Weighted Anderson clusters for a spin-(½, 3/2, ½) Heisenberg strip with three sites, one square and one pendant spin per cell

Each cell n ∈ ℤ has spins aₙ, bₙ and cₙ of lengths ½, 3/2 and ½ (ħ = 1), and

H = Σₙ [aₙ·bₙ + aₙ·aₙ₊₁ + bₙ·cₙ + bₙ·bₙ₊₁].

Bound the ground-state energy per cell, e, by sharing each coupling among its copies in a finite cluster, equally and then optimally.

Gaps and percentage ranges come from the printed, rounded bounds, and the ranges are rounded outwards (lower ends down, upper ends up).

If the translates of K add up to H, then e is at least K's lowest level. All bounds are verified and rounded outwards. On the consecutive sites a₁, b₁, c₁, a₂, b₂ (written a₁…b₂), equal shares give

K = (1/2) (a₁·b₁ + a₂·b₂) + a₁·a₂ + b₁·c₁ + b₁·b₂.

The sectors of K begin at −5.732 for total spin ½ (6 multiplets), −4.597 for 3/2 (8), −2.657 for 5/2 (7), 0.191 for 7/2 (4) and 4 for 9/2 (1). So e ≥ −5.732.

On b₁…b₃, equal shares give

K = (1/2) (a₂·b₂ + a₃·b₃ + b₁·c₁ + b₂·c₂ + b₁·b₂ + b₂·b₃) + a₂·a₃.

The lowest sectors of K begin at −4.490 for total spin ½ (29 multiplets), −5.224 for 3/2 (46), −4.415 for 5/2 (45) and −3.108 for 7/2 (32). So e ≥ −5.224.

The lowest multiplet has ⟨a₂·b₂⟩ = −0.84 and ⟨a₃·b₃⟩ = −0.96; ⟨b₁·c₁⟩ = −1.19 and ⟨b₂·c₂⟩ = −0.95; ⟨b₁·b₂⟩ = −2.72 and ⟨b₂·b₃⟩ = −2.82. To first order, moving part of a positive coupling to a copy with a higher mean raises the level. Optimizing and rounding gives

K = 0.75 a₂·b₂ + 0.25 a₃·b₃ + a₂·a₃ + b₂·c₂ + 0.5 b₁·b₂ + 0.5 b₂·b₃.

The lowest sectors of K begin at −4.421 for total spin ½, −5.1621 for 3/2, −5.1621 for 5/2 and −4.189 for 7/2. So e ≥ −5.163. These shares leave c₁ out altogether. This cluster's −5.156 in the table below uses the shares before rounding.

Matrix-product states of bond dimension χ give e ≤ −4.621 (χ = 2), −4.765 (χ = 4), −4.826 (χ = 8), −4.846 (χ = 16), −4.851 (χ = 32) and −4.852 (χ = 48). For 9 of the 16 clusters tried, picked by their results, the table has the lower bound with equal shares, that level's total spin, and the bound with optimized shares. A gap is the distance to −4.852 as a fraction of |e| ≈ 4.852.

cluster | spins | states | equal shares | total spin | gap | optimized | gap | time
a₁…b₂ | 5 | 128 | −5.732 | ½ | 18% | −5.712 | 18% | 0.02 s
a₁…c₂ | 6 | 256 | −5.712 | 0 | 18% | −5.712 | 18% | 0.01 s
b₁…b₃ | 7 | 1024 | −5.224 | 3/2 | 7.7% | −5.156 | 6.3% | 0.09 s
c₁…a₄ | 8 | 1024 | −5.548 | degenerate | 14% | −5.538 | 14% | 0.09 s
a₁…b₃ | 8 | 2048 | −5.190 | 1 | 7.0% | −5.086 | 4.8% | 0.2 s
b₁…c₃ | 8 | 2048 | −5.229 | 1 | 7.8% | −5.151 | 6.2% | 0.2 s
b₁…a₄ | 9 | 4096 | −5.131 | 3/2 | 5.8% | −5.069 | 4.5% | 0.2 s
b₁…b₄ | 10 | 16384 | −5.184 | 0 | 6.8% | −5.052 | 4.1% | 1 s
c₁…a₅ | 11 | 16384 | −5.143 | degenerate | 6.0% | −5.056 | 4.2% | 2 s

So −5.052 ≤ e ≤ −4.852. The lower bound comes from the row b₁…b₄, whose shares are listed below. The cluster c₁…a₄, which cuts a₁·a₂, b₁·c₁, b₁·b₂ on the left and a₄·b₄, a₄·a₅, b₃·b₄ on the right, leaves an optimized gap of 0.686, which is 2.9 times the 0.234 of a₁…b₃, which cuts a₀·a₁, b₀·b₁ on the left and a₃·a₄, b₃·c₃, b₃·b₄ on the right. On a₁…b₃ optimizing gains 0.104. With the rest kept equal, reweighting aₙ·bₙ alone recovers 56% of the unrounded gain; aₙ·aₙ₊₁ alone, 0.2%; bₙ·cₙ alone, 28%; bₙ·bₙ₊₁ alone, 4% (separate gains need not add up).

On b₁…b₄, the rounded shares below, listed from left to right, prove e ≥ −5.052. At the optimum, some state of the lowest level gives all copies of a term one mean. The means are uncertified.

term | copies' means at equal shares | new shares | common mean at the optimum | trial state
aₙ·bₙ | −0.91, −0.85, −1.10 | 0.4, 0.61, −0.01 | −0.943 | −0.946
aₙ·aₙ₊₁ | −0.42, −0.36 | 0.57, 0.43 | −0.371 | −0.332
bₙ·cₙ | −1.21, −1.04, −1.04 | 0.03, 0.5, 0.47 | −1.059 | −1.048
bₙ·bₙ₊₁ | −2.87, −2.41, −2.95 | 0.27, 0.51, 0.22 | −2.678 | −2.527

The classical energy is −4, so fluctuations deepen it by 21.3 to 26.3%. Linear spin-wave theory gives −4.8047, above [−5.052, −4.852].

With coupling J on bₙ·bₙ₊₁, the cluster b₁…b₃ has these rounded best shares. The upper bounds use χ ≤ 16.

J | equal-share bound | shares of aₙ·bₙ | bₙ·cₙ | bₙ·bₙ₊₁ | e ≥ | e ≤
0.25 | −3.256 | 0.7, 0.3 | 0.2, 0.8 | 0.15, 0.1 | −3.239 | −3.085
0.5 | −3.879 | 0.7, 0.3 | 0.2, 0.8 | 0.3, 0.2 | −3.848 | −3.632
1.5 | −6.633 | 0.75, 0.25 | 0, 1 | 0.75, 0.75 | −6.537 | −6.136
2 | −8.072 | 1, 0 | 0, 1 | 1, 1 | −7.945 | −7.462